Temple's bound for H₇⁶⁺ as a piece of the triangular lattice

Nuclei 1–7, each of charge 1, are fixed in the xy plane at (0,0), (0,2), (1,1), (3,1), (4,0), (4,2) and (5,1), with x in units of 0.75 and y in units of 0.75√3. An electron in ℝ³, at distances r₁, …, r₇ from them, has H = −½Δ − 1/r₁ − … − 1/r₇ in atomic units. We enclose its ground energy E from a trial function's mean ⟨H⟩ and variance σ².

Bounds are rounded outwards (lower ones down, upper ones up), and gaps come from the printed numbers. Each basis's ⟨H⟩ and Eckart's numerator are rounded up, and ρ and Eckart's denominator down.

The point group C₂v makes the sites within {1,2} and {5,6} equivalent. The distances, which the sums use unrounded, are
site | to 1 | to 2 | to 3 | to 4 | to 5 | to 6 | to 7 | others' charge/distance, summed | ⟨H⟩ in its 1s orbital
1 | 0 | 2.60 | 1.5 | 2.60 | 3 | 3.97 | 3.97 | 2.27 | −2.67
3 | 1.5 | 1.5 | 0 | 1.5 | 2.60 | 2.60 | 3 | 3.10 | −3.34
4 | 2.60 | 2.60 | 1.5 | 0 | 1.5 | 1.5 | 1.5 | 3.44 | −3.59
5 | 3 | 3.97 | 2.60 | 1.5 | 0 | 2.60 | 1.5 | 2.69 | −3.00
7 | 3.97 | 3.97 | 3 | 1.5 | 1.5 | 1.5 | 0 | 2.84 | −3.08

The ground state has no node, so the group leaves it unchanged, and all trial functions below are invariant too. If ρ is at most the next level of that symmetry, then ⟨(H−E)(H−ρ)⟩ ≥ 0, so E ≥ ⟨H⟩ − σ²/(ρ − ⟨H⟩) once ⟨H⟩ < ρ. Birman–Schwinger with N Sturmian shells on each of the 7 sites and a bounded tail certifies these floors under the first three such levels:
N | lowest | second | third | time
2 | −4.97 | −4.75 | −4.47 | 80 ms
4 | −4.00 | −3.48 | −2.91 | 70 ms
6 | −3.91 | −3.35 | −2.68 | 0.2 s
8 | −3.90 | −3.33 | −2.64 | 0.5 s
12 | −3.888 | −3.318 | −2.626 | 14 s
So take ρ = −3.32.

As a first trial function u, add up
e^(−1.5rᵢ²) for i = 1,2;
5e^(−1.5r₃²);
4e^(−0.2r₄²) + 10e^(−1.5r₄²);
−e^(−0.2rᵢ²) + 3e^(−1.5rᵢ²) for i = 5,6;
4e^(−1.5r₇²).
With T = −½Δ and V = T − H, normalized u has ⟨T⟩ = 0.842, ⟨V⟩ = 4.653, ‖Tu‖² = 2.009, 2⟨Tu,Vu⟩ = 10.128 and ⟨V²⟩ = 23.551. So ⟨H⟩ is in [−3.812, −3.811] and σ² = ‖Hu‖² − ⟨H⟩² ≈ 2.009 − 10.128 + 23.551 − 14.526, from unrounded integrals, is at most 0.907, which gives E ≥ −3.812 − 0.907/0.491 ≥ −5.66.

Now give each site Gaussians with exponents 0.04×2.5ʲ, j = 0–31 for s, 1–10 for p, 1–6 for d and 2–4 for f, and keep their combinations of that symmetry; the interval integrals take 37 s. Temple uses the Ritz vector, and Lehmann's bound is Temple's maximized over the basis, which grows in j or in angular momentum, whichever gives the smaller σ². The split is the percentage of σ² within 0.1 of a site, from 0.1 to 1, and beyond 1 (uncertified).
basis | size | ⟨H⟩ | σ² ≤ | split | Temple | Lehmann | its gap/(−E)
s, j≤3 | 20 | −3.813 | 0.801 | 40/52/8 | −5.44 | −5.35 | 40%
s, j≤6 | 35 | −3.874 | 0.411 | 78/20/2 | −4.62 | −4.55 | 17%
s, j≤10 | 55 | −3.875 | 0.119 | 57/36/7 | −4.09 | −4.07 | 5.0%
s, j≤15 | 80 | −3.8759 | 0.0600 | 16/70/14 | −3.984 | −3.956 | 2.1%
sp, j≤15 | 150 | −3.8848 | 0.0151 | 53/38/9 | −3.912 | −3.908 | 0.60%
spd, j≤15 | 222 | −3.8855 | 0.00735 | 98/2/<1 | −3.899 | −3.899 | 0.35%
spd, j≤20 | 247 | −3.88550 | 0.000893 | 82/14/4 | −3.8871 | −3.8870 | 0.039%
spd, j≤25 | 272 | −3.885505 | 0.000254 | 38/48/14 | −3.88596 | −3.88586 | 0.0091%
spdf, j≤25 | 314 | −3.885509 | 0.000144 | 55/33/12 | −3.88577 | −3.88574 | 0.0059%
spdf, j≤31 | 344 | −3.885509 | 7.43×10⁻⁵ | 13/63/24 | −3.88565 | −3.88562 | 0.0029%
In the last row Temple's bound is 7.43×10⁻⁵/0.566 ≈ 0.00013 under ⟨H⟩, and beats the Sturmian floor −3.888.

Raising the top exponent from 37253 to 3.6×10⁶ divides σ² by 8.2 and lifts Temple's bound by 0.012, while the unrounded ⟨H⟩ moves by 7×10⁻⁹. A missing cusp costs variance in proportion to (charge × ψ)² at the site. The best ψ has |ψ| = 0.074 at {1,2}, |ψ| = 0.32 at {3}, |ψ| = 0.66 at {4}, |ψ| = 0.25 at {5,6} and |ψ| = 0.31 at {7}, which, counting every site, predicts shares of 1%, 13%, 57%, 16% and 13% (rounded to total 100%); within 0.1 of the sites, the row spd, j≤15 has 1%, 14%, 56%, 17% and 12%.

Leaving out some of the 344 functions moves the two unrounded bounds as follows:
left out | ⟨H⟩ rises by | Lehmann falls by
j>10 | 6.7×10⁻⁶ | 0.12
exponents up to 0.1 | 7.9×10⁻⁷ | 6.6×10⁻⁶
p | 0.00039 | 0.011
d | 0.00041 | 0.0072
f | 4.3×10⁻⁶ | 0.00012
those on {1,2} | 0.00070 | 0.00067
those on {3} | 0.0055 | 0.0035
those on {4} | 0.026 | 0.34
those on {5,6} | 0.0078 | 0.011
those on {7} | 0.0049 | 0.0048

The second level's floor from N = 2, −4.75, is under E itself and can't serve as ρ. With ρ = −3.48 from N = 4, Temple's last gap would be 0.00018 in place of 0.00013. Lehmann's method with two levels under ρ = −2.63 gives E ≥ −3.88556. Its floor for the second level of this symmetry, with the second Ritz value, puts that level in [−3.313709, −3.313636], which is [0.57180, 0.57193] above E. By Eckart's inequality, at most (⟨H⟩ − E)/(ρ − E) ≤ 5.1×10⁻⁵/0.565 ≤ 9.1×10⁻⁵ of the last Ritz vector's squared norm lies outside the true state. Altogether −3.88556 ≤ E ≤ −3.885509.